A moment bootstrap for the spinless t–V model on the strained honeycomb lattice at n = 1/3

Spinless fermions move on an infinite two-dimensional lattice with sites A and B in each cell. Each cell's bonds, with the far end's cell offset in brackets, are of two types:
  α (zigzag chains): B–A(1,0), B–A(0,1), with t = 1, V = 1.5
  β (between chains): A–B, with t = 0.7, V = 1.05
Each site has three bonds.

  H = Σ_bonds [−t T_ij + V n_i n_j],

with T_ij = c†_i c_j + h.c. and n_i = c†_i c_i. There are n = 1/3 fermions per site, or 2/3 per cell, and e is the ground-state energy per site. Which families of operators raise the lower bound on e most?

Bounds on e are rounded outwards (lower ones down, upper ones up), and a tiny safety margin can shift even round values. Gaps and percentages come from the rounded bounds.

For any operators O_a, the matrix ⟨O_a† O_b⟩ is positive semidefinite. The expectation values (moments) of a ground state averaged over the symmetries of H obey this. So the least energy of all symmetric moments that do, and that have the given density, is a lower bound, which a sum of squares certifies. Sites are named by position, so B10 is site B of cell (1,0). The equation of motion
  [c(A11), H] = −[c(B01) + c(B10)] − 0.7 c(B11) + 1.5 [n(B01) + n(B10)] c(A11) + 1.05 n(B11) c(A11)
suggests which O to try.

Positive density matrices on single bonds, kept throughout, give e ≥ −0.9001. At that optimum the amplitudes g = ⟨c†_i c_j⟩ around a site have Σg² = 3 × 0.333² ≈ 0.333, above Pauli's limit ⟨n⟩(1 − ⟨n⟩) = 0.333 × 0.667 ≈ 0.222. Operators are taken from windows: those of radius 0 to 4, counted in bonds, around the sites B01 A02 B10 A11 hold 4, 10, 20, 32 and 48 sites. Taking as O every c_i and c†_i in the largest window gives −0.6078. With windows of radius 0, 1, 2, 3 and 4 this bound is −0.8231, −0.6552, −0.6220, −0.6124 and −0.6078.

Upper bounds come from trial states. Uncorrelated sites, filled at random, have energy 0.225. A Hartree–Fock state with about equal densities on all sites gives e ≤ −0.4809. Separate strips holding 8/9 of the bonds, in matrix-product states of bond dimension 120, give e ≤ −0.4841. A gap is the distance from a lower bound to −0.4841, relative to the energy 0.225 + 0.4841 = 0.7091 gained over the uncorrelated sites.

Each round now tries every remaining family and keeps the best. One-site operators fill the window of radius 4, and the others that of radius 3, which has 37 bonds. Here a pair i, j is a bond; a triple i, j, k is any three connected sites; ñ_i = n_i − ½. Adjoints are included. The 6-site ρ is the density matrix of the sites B00 A01 B01 A10 B10 A11. A ground state also has ⟨[H, O]⟩ = 0, which is tried for number-conserving O of low degree whose equation needs no new moments. Each entry is the rise of the rounded lower bound, in percent of the distance 0.1237 from −0.6078 to the upper bound, and 0 stands for anything under 0.05.
family | new moments at first | round 1 | round 2 | round 3
{n_i, c†_i c_j} | 285 | 0.7 | 0.5 | 0
c_i c_j | 65 | 0 | 0 | 0
ñ_i c_j | 395 | 50.8 | kept | kept
ñ_i ñ_j | 65 | 0 | 0 | 0
c_i c_j c_k | 205 | 0 | 0 | 0
6-site ρ | 145 | 3.1 | 4.2 | kept
⟨[H, O]⟩ = 0 | 0 | no equations | 0.1 | 0.1

In the ladder each row adds to those above it. The last columns are some uncertified means at one optimum. Sums and limits use their unrounded values.
added | moments | largest matrix | seconds for this solve alone | lower bound | gap | T_ij on α | n_i n_j on α | T_ij on β | n_i n_j on β | Σg² | Pauli's limit
bonds only | 5 | 2 | <0.1 | −0.9001 | 59% | 0.667 | 0.000 | 0.667 | 0.000 | 0.333 | 0.222
c_i | 72 | 48 | <0.1 | −0.6078 | 17% | 0.505 | 0.000 | 0.292 | 0.000 | 0.149 | 0.222
ñ_i c_j | 467 | 122 | 1 | −0.5450 | 8.6% | 0.477 | 0.011 | 0.293 | 0.035 | 0.135 | 0.222
6-site ρ | 585 | 122 | 2 | −0.5398 | 7.9% | 0.478 | 0.014 | 0.292 | 0.039 | 0.136 | 0.222
⟨[H, O]⟩ = 0 | 585 | 122 | 1 | −0.5397 | 7.8% | 0.480 | 0.014 | 0.287 | 0.039 | 0.136 | 0.222
all the others at once | 1313 | 160 | 5 | −0.5396 | 7.8% | 0.479 | 0.014 | 0.290 | 0.039 | 0.136 | 0.222

From the bound −0.5397 after round 3, leaving out c_i costs 0.0866; ñ_i c_j costs 0.0643; 6-site ρ costs 0.0052; ⟨[H, O]⟩ = 0 costs 0.0001.

The gap 0.0555 of the best bound splits among the terms of H by the difference of their uncertified means:
term | coefficient per site | mean in the bound | in the best trial state | part of the gap
T_ij on α bonds | −1 | 0.479 | 0.510 | −0.031
n_i n_j on α bonds | 1.5 | 0.014 | 0.025 | 0.017
T_ij on β bonds | −0.35 | 0.290 | 0.159 | 0.046
n_i n_j on β bonds | 0.525 | 0.039 | 0.085 | 0.024

Result: −0.5396 ≤ e ≤ −0.4841, a gap of 7.8%.